Dicke model of 10 qubits with a diamagnetic term

N = 10 qubits with Pauli matrices X, Y, Z couple to an untruncated mode through q = a + a† and y = ΣXᵢ/√N. In units of a's quantum,
H = a†a + 0.75ΣZᵢ + 0.1q² + 0.5qy.
Enclose the ground energy E over all spin sectors, and ⟨q²⟩.

Bounds and percentage ranges are rounded outwards (lower ends down, upper ends up), and product states' energies are rounded up. Gaps and percentage errors come from the printed numbers.

With |A|² = A†A, a†a = |a − a†|²/4 + q²/4 − 1/2, so the commuting coordinates x = (q, y) have the potential xᵀKx/4, with K = [1.4, 1; 1, 0]. The qubits' splitting is Δ = 1.5. If their total spin were an oscillator (Holstein–Primakoff), the squared frequencies would be the eigenvalues of diag(1, 1.5)(K + diag(0, 1.5)), so z² − 3.65z + 1.65 = 0 and z ≈ 0.529, 3.12. The unrounded roots estimate E as (Σ√z − 2.5)/2 − 7.5 ≈ −7.50310. A product state with ⟨X⟩ = 0, and each mode in its best Gaussian state, gives E ≤ −7.40839. Ritz's method on 891 permutation-symmetric states about it gives E ≤ −7.50115, a gain of C ≈ 0.0928.

From below, subtract |A|²/4 for one operator A on each mode and each qubit, as if the ground state were a Gaussian in x.
For a: A = (a − a†) + 1.07q + 0.4y. Its commutator leaves (1.07 − 1)/2 = 0.035.
For a qubit: A = −icY + 1.24(X − y/√10) + (0.48q + 1.17y)/√10. Its own X has the weight 1.24 + (1.17 − 1.24)/10 = 1.233, so c = 1.5/1.233 ≈ 1.216545 makes the commutator supply 0.75Z. In the sum over the group, Σ(X − y/√N)² = N − y² and its cross terms cancel, so the group costs 10(c² + 1.24²)/4 ≤ 7.54396.
Let W's rows be the linear forms in x that end each A. What is left of K is
K + diag(0, 1.24²) − WᵀW = [0.0247, 0.0104; 0.0104, 0.0087].
That is positive semidefinite, with the nonzero pivots 0.025, 0.0043, so E ≥ 0.035 − 7.54396 = −7.50896.

With more digits, and with parts of W left out:
restriction | lower bound | gap/C | time
no x in the mode's A (adiabatic) | −8.001 | 5.4 | 10 ms
W diagonal | −7.987 | 5.2 | 10 ms
no q in the qubits' A | −7.611 | 1.2 | 10 ms
no y in the mode's A | −7.570 | 0.74 | 10 ms
no restriction | −7.50182 | 0.0072 | 10 ms
The oscillator estimate is too low by 1.3% to 2.2% of C.

Re-optimized squares give H + 0.05q² ≥ −7.45019 and H − 0.01q² ≥ −7.51291. Subtracting E ≤ −7.50115 and dividing shows 1.0192 ≤ ⟨q²⟩ ≤ 1.176 in the ground state, where a's vacuum has 1.

With one thing changed, and C taken afresh in each row:
change | product state's ⟨X⟩ | its energy | oscillator estimate | E | gap/C
mode–qubit couplings × 0.25 | 0 | −7.4083920 | −7.4133599 | [−7.4133577, −7.4133563] | 2.8e-4
× 0.5 | 0 | −7.408392 | −7.428858 | [−7.428814, −7.428793] | 0.0010
× 0.75 | 0 | −7.40839 | −7.45701 | [−7.45674, −7.45660] | 0.0029
× 1.5 | 0.359 | −7.426 | unstable | [−7.739, −7.709] | 0.11
× 2 | 0.851 | −9.019 | unstable | [−9.300, −9.090] | 3.0
each N × 4 | 0 | −29.90839 | −30.00310 | [−30.00277, −30.00258] | 0.0020
each N × 20 | 0 | −149.908392 | −150.003099 | [−150.003034, −150.002994] | 4.2e-4